Do 4pσ and 4dσ cross in SH¹⁶⁺?

An electron in ℝ³ has H = −½Δ − 16/r_A − 1/r_B in atomic units, with A and B fixed R apart. In ξ = (r_A+r_B)/R and η = (r_B−r_A)/R, the level 4pσ has axial angular momentum m = 0, 2 nodes in ξ and one node in η, and 4dσ has m = 0, one node in ξ and 2 nodes in η (the names are those of the united atom). Are their energies E(R) ever equal?

Bounds are rounded outwards (lower ones down, upper ones up). The column "apart by at least" and the percentage come from the printed bounds.

4pσ starts from charge 17's 4p as −289/32 − (289/30)R². 3sσ and 4pσ never cross, so at large R they end at −128/9 (n = 3 on A) and −8 (n = 4 on A), 4pσ with parabolic numbers n₁ = 2, n₂ = 1. There it is about −8 − 1/R + 3/(8R²).
4dσ starts from charge 17's 4d as −289/32 − 1.376R². 2sσ, 3pσ and 4dσ never cross, so at large R they end at −32 (n = 2 on A), −128/9 (n = 3 on A) and −8 (n = 4 on A), 4dσ with parabolic numbers n₁ = 1, n₂ = 2. There it is about −8 − 1/R − 3/(8R²).
These series put 4pσ lower at small R and 4dσ lower at large R.

With E = −2p²/R², 2r_Ar_B(H−E) is the sum of X = −∂(ξ²−1)∂ + p²(ξ²−1) − 17Rξ on ξ > 1 and Y = −∂(1−η²)∂ + p²(1−η²) − 15Rη on |η| < 1. 4pσ pairs X's third eigenvalue α with Y's second β, and 4dσ the second with the third. As α + β grows with p and vanishes at the level, a level is above a trial energy exactly when its α + β > 0 there. On Laguerre and Legendre series, X and Y are diagonal plus a sum of squares. Dropping the squares beyond a cut gives exact floors under α and β, and zeroing the coefficients beyond it gives ceilings.
At R = 0.18 and p = 0.384, 4pσ has α ≤ −2.52 and β ≤ 2.51, so α + β ≤ −0.01; 4dσ has α ≥ −6.230 and β ≥ 6.249, so α + β ≥ 0.019. So 4pσ < −2(0.384/0.18)² < 4dσ.
At R = 0.3 and p = 0.64, 4pσ has α ≥ −2.85 and β ≥ 2.89, so α + β ≥ 0.04; 4dσ has α ≤ −6.78 and β ≤ 6.71, so α + β ≤ −0.07. So 4dσ < −2(0.64/0.3)² < 4pσ.
Hence they cross between 0.18 and 0.3. At 0.3, cuts at N Laguerre and L Legendre terms give:
N | L | 4dσ | 4pσ | apart by at least | time
4 | 4 | [−9.68, −9.13] | [−10.47, −9.03] | overlap | 5 ms
5 | 4 | [−9.68, −9.13] | [−9.15, −9.03] | overlap | 6 ms
6 | 6 | [−9.186, −9.185] | [−9.047, −9.046] | 0.138 | 5 ms

Bisecting [0.18, 0.3], with cuts that enclose each level to 1/30 of their difference before rounding:
R | 4pσ | 4dσ | lower | N, L (each the larger of the two levels')
0.25 | [−9.092, −9.089] | [−9.137, −9.136] | 4dσ | 6, 6
0.22 | [−9.110947, −9.110945] | [−9.110981, −9.110979] | 4dσ | 7, 7
0.2 | [−9.122, −9.121] | [−9.096, −9.095] | 4pσ | 7, 6
0.21 | [−9.117, −9.116] | [−9.104, −9.103] | 4pσ | 7, 6
0.215 | [−9.1139, −9.1138] | [−9.1072, −9.1070] | 4pσ | 7, 6
0.218 | [−9.1122, −9.1121] | [−9.1094, −9.1093] | 4pσ | 7, 7
0.219 | [−9.1116, −9.1115] | [−9.1102, −9.1101] | 4pσ | 7, 7
0.2195 | [−9.11126, −9.11124] | [−9.11059, −9.11058] | 4pσ | 7, 7
A crossing lies in [0.2195, 0.22], a range of 0.23%. The product RE falls as R grows, by the virial theorem, so the energy there is between 0.22×(−9.111)/0.2195 ≥ −9.132 and 0.2195×(−9.1112)/0.22 ≤ −9.090, using long cuts for 4pσ's floor at 0.22 and its ceiling at 0.2195.

There, uncertified, 4pσ has kinetic energy 8.98, ⟨ξ⟩ = 3.73 and ⟨η⟩ = −0.15 in its eigenfunctions of X and Y, and 4dσ has 9.29, 5.11 and −0.17, so the slopes differ by 0.31/0.220 ≈ 1.4. Both have m = 0, yet the non-crossing rule fails, because α is a further conserved quantity: about −2.65 for 4pσ and −6.38 for 4dσ.

Since RE falls, on a stretch [x, y] the difference 4pσ − 4dσ is at least (y × 4pσ's floor at y − x × 4dσ's ceiling at x)/y:
on [0.574, 0.6], (0.574×9.32 − 0.6×8.81)/0.6 ≥ 0.106;
on [0.549, 0.574], (0.549×9.32 − 0.574×8.83)/0.574 ≥ 0.0840;
on [0.526, 0.549], (0.526×9.33 − 0.549×8.84)/0.549 ≥ 0.0991;
on [0.505, 0.526], (0.505×9.33 − 0.526×8.86)/0.526 ≥ 0.0975;
on [0.486, 0.505], (0.486×9.32 − 0.505×8.88)/0.505 ≥ 0.0893;
on [0.468, 0.486], (0.468×9.32 − 0.486×8.89)/0.486 ≥ 0.0848;
on [0.452, 0.468], (0.452×9.31 − 0.468×8.9)/0.468 ≥ 0.0917;
on [0.3, 0.3016], (0.3×9.18 − 0.3016×9.05)/0.3016 ≥ 0.0812.
With 19 more such stretches, not shown, that excludes a crossing from 0.3 to 0.6.